LiH₃⁵⁺ as an irregular planar cluster: a lower bound from the local energy of a combination of Slater functions

An electron moves around these fixed nuclei, with positions (x, y, z) in bohr:
  1: charge 3 at (−0.01, 0.04, 0)
  2: charge 1 at (0.07, −0.4, 0)
  3: charge 1 at (0.49, −0.28, 0)
  4: charge 1 at (−0.3, −0.35, 0)
E is the ground-state energy. In atomic units, without the constant repulsion between the nuclei, H = −∇²/2 + V, where V is the sum over the nuclei of −(charge)/(distance from the nucleus). Write Δ for ∇².
A variational calculation with many Gaussians gives E ≈ −10.357 (computed). The task is to prove a lower bound without a basis set.

Terms that are alike share a coefficient, and are written as sums:
  Σ is over all the nuclei
  Σ_A is over nucleus 1
  Σ_B is over nucleus 2
  Σ_C is over nucleus 3
  Σ_L is over the pair (1, 2), 0.45 apart
  Σ_N is over the pair (1, 4), 0.49 apart
  Σ_O is over the pair (1, 3), 0.59 apart
Inside a sum, a is the electron's distance from the first nucleus and b from the second. So |∇a| = 1 and Δa = 2/a, and c = ∇a·∇b is the cosine of the angle between the directions to the two nuclei. Also r² = x² + y² + z².

For a positive function P, which may have cusps but no kink across a surface, the local energy of φ = P is
  W = Hφ/φ = V − ΔP/(2P).
For any state ψ, integration by parts gives ⟨ψ|H − W|ψ⟩ = ∫|∇ψ − ψ∇φ/φ|²/2 ≥ 0, so E ≥ inf W (Barta's inequality). If P is a linear combination of fixed functions, W ≥ a given bound is one linear constraint on the coefficients for each point, so the best bound comes from linear programs, and needs no integrals. Only a few constraints are active. Adding a multiple of f to P changes W at the rate ((V − W)f − Δf/2)/P. The sum of these rates, weighted by the active constraints' Lagrange multipliers, is the rate at which the best bound starts to change, so it gives the coefficient's sign. The exception is an f that outgrows P far away, as a negative coefficient would then make P negative. Limits are for ε → 0⁺. Where W diverges, the constraint is that its leading coefficient is not negative, and the rates are those of that coefficient. The rates use the printed coefficients. Multipliers and optimized values are only computed. The multipliers add up to 1, apart from those where W diverges, and negligible ones are left out. “Proved” means that P > 0 and W ≥ the bound were verified for all configurations by interval arithmetic on boxes, with 1/r as a coordinate far away, and with each pole bounded through its coefficient. Proved bounds are rounded down, and the gaps and their percentages come from the bounds and E as printed.

Far away, W tends to −k²/2 if P falls off as exp(−kr), so the bound can only approach E if k ≤ √(−2E) ≈ 4.55. Start with equal orbitals on all the nuclei, P = Σ(exp(−3.8a)). At a nucleus, W has a pole with coefficient 3.8/P minus the charge. For one nucleus of each kind:
  nucleus 1: P ≈ 1.445, coefficient −0.370
  nucleus 2: P ≈ 1.615, coefficient 1.353
  nucleus 3: P ≈ 1.344, coefficient 1.827
  nucleus 4: P ≈ 1.449, coefficient 1.622
A negative pole leaves W unbounded below, so this gives no bound.

Each new term comes from a scan of simple ones, with exponents and constants sized from the variational calculation. Every candidate in turn is added, with all the coefficients roughly optimized, and is set aside if that fails or makes them very large. One of the rest is picked by how close its bound comes to the computed E, with a penalty for a long formula. The other candidates shown are sampled afterwards, favouring those that gain, but leaving out any that beat it or nearly tie. Pairs of the candidates shown are tried too, though some may be skipped. A pair is kept only if it looks clearly better than those tried that include the term picked and have no tiny coefficient. These tries are reported only when they are adopted.

Round 1. About 180 candidates are tried for a term βf, including these:
  f = Σ_L(exp(−3.8a)/(1 + b)), Δf = Σ_L((−7.6/(a(1 + b)) + 14.44/(1 + b) − 2/(b(1 + b)²) + 7.6c/(1 + b)² + 2/(1 + b)³) exp(−3.8a)).
  f = Σ_A(a exp(−6a)), Δf = Σ_A((2/a − 24 + 36a) exp(−6a)).
  f = Σ_O(exp(−3.8a)/(1 + b)), Δf = Σ_O((−7.6/(a(1 + b)) + 14.44/(1 + b) − 2/(b(1 + b)²) + 7.6c/(1 + b)² + 2/(1 + b)³) exp(−3.8a)).
  f = Σ_N((a + b) exp(−1.9a − 1.9b)), Δf = Σ_N((2/a − 3.8(a + b)/a + 2/b − 3.8(a + b)/b − 7.6(1 + c) + 7.22(1 + c)(a + b)) exp(−1.9a − 1.9b)). It outgrows P far away, so β ≥ 0.
  f = Σ_C(exp(−3.8a)), Δf = Σ_C((14.44 − 7.6/a) exp(−3.8a)).
  f = x exp(−6√(0.2 + r²)), Δf = (36r²x/(0.2 + r²) + 6r²x/((0.2 + r²)√(0.2 + r²)) − 30x/√(0.2 + r²)) exp(−6√(0.2 + r²)).
With all the coefficients optimized again:
  f | best β | bound
  Σ_L(exp(−3.8a)/(1 + b)) | 5.2 | −12.3
  Σ_A(a exp(−6a)) | −1.7 | −18.8
  Σ_O(exp(−3.8a)/(1 + b)) | 5.0 | −13.9
  Σ_N((a + b) exp(−1.9a − 1.9b)) | no bound
  Σ_C(exp(−3.8a)) | no bound
  x exp(−6√(0.2 + r²)) | no bound
Keep Σ_L(exp(−3.8a)/(1 + b)), so that P = Σ(exp(−3.8a)) + β Σ_L(exp(−3.8a)/(1 + b)).
With β = 5, E ≥ −12.31 is proved, which leaves a gap of 2.0 to the computed E.
At the optimum, the active constraint is:
  (1) (−0.19, −0.19, 0), 0.19 from nucleus 4: multiplier 1

Round 2. About 180 candidates are tried for a term γf, including these:
  f = y² exp(−6√(0.5 + r²)), Δf = (2 + 36r²y²/(0.5 + r²) + 6r²y²/((0.5 + r²)√(0.5 + r²)) − 42y²/√(0.5 + r²)) exp(−6√(0.5 + r²)).
  f = Σ_L(ab exp(−5a − 5b)), Δf = Σ_L((2a/b + 2b/a − 10a(2 + c) − 10b(2 + c) + 2c + 50ab(1 + c)) exp(−5a − 5b)).
  f = Σ_L(ab exp(−3a − 3b)), Δf = Σ_L((2a/b + 2b/a − 6a(2 + c) − 6b(2 + c) + 2c + 18ab(1 + c)) exp(−3a − 3b)).
  f = Σ_L((a² − b²) exp(−6a)), Δf = Σ_L((−36a + 12b²/a + 36a² − 36b² + 24bc) exp(−6a)).
With all the coefficients optimized again:
  f | rate at (1) | best γ | bound
  y² exp(−6√(0.5 + r²)) | −0.0017 | −40 | −12.25
  Σ_L(ab exp(−5a − 5b)) | 0.019 | 46 | −11.59
  Σ_L(ab exp(−3a − 3b)) | 0.0078 | 19 | −12.20
  Σ_L((a² − b²) exp(−6a)) | 0.27 | 1.8 | −11.90
Keep Σ_L(ab exp(−5a − 5b)), so that P = Σ(exp(−3.8a)) + β Σ_L(exp(−3.8a)/(1 + b)) + γ Σ_L(ab exp(−5a − 5b)).
With γ = 45 and β = 5, E ≥ −11.61 is proved, which leaves a gap of 1.3.
At the optimum, the active constraints are:
  (1) (−0.25, −0.13, 0), 0.23 from nucleus 4: multiplier 1
  (2) (ε − 0.01, 0.04, 0), on nucleus 1: the coefficient of 1/ε in W, multiplier 0.53
  (3) (0.07 + ε, −0.4, 0), on nucleus 2: the coefficient of 1/ε in W, multiplier 0.34

Round 3. So far k = 3.8. Try other values in P = Σ(exp(−ka)) + β Σ_L(exp(−ka)/(1 + b)) + γ Σ_L(ab exp(−5a − 5b)), optimizing the coefficients for each:
  k = 3.2: −12.84
  k = 3.6: −11.87
  k = 3.8: −11.59
  k = 3.9: −11.64
  k = 4.2: −12.21
  k = 4.5: −12.94
So k stays at 3.8.

So far, P = Σ(exp(−3.8a)) + 5 Σ_L(exp(−3.8a)/(1 + b)) + 45 Σ_L(ab exp(−5a − 5b))
gives E ≥ −11.61. The gap is 12% of the binding energy, −E.

The search went further. Those steps are left out, as each gained little or was not proved, but they did lead to a better bound. The best one proved is E ≥ −11.48, which leaves a gap of 1.1, and comes from
  P = Σ(exp(−3.8a)) + 5 Σ_L(exp(−3.8a)/(1 + b)) + 46 Σ_L(ab exp(−5a − 5b)) − 3 Σ_B(a exp(−10a)).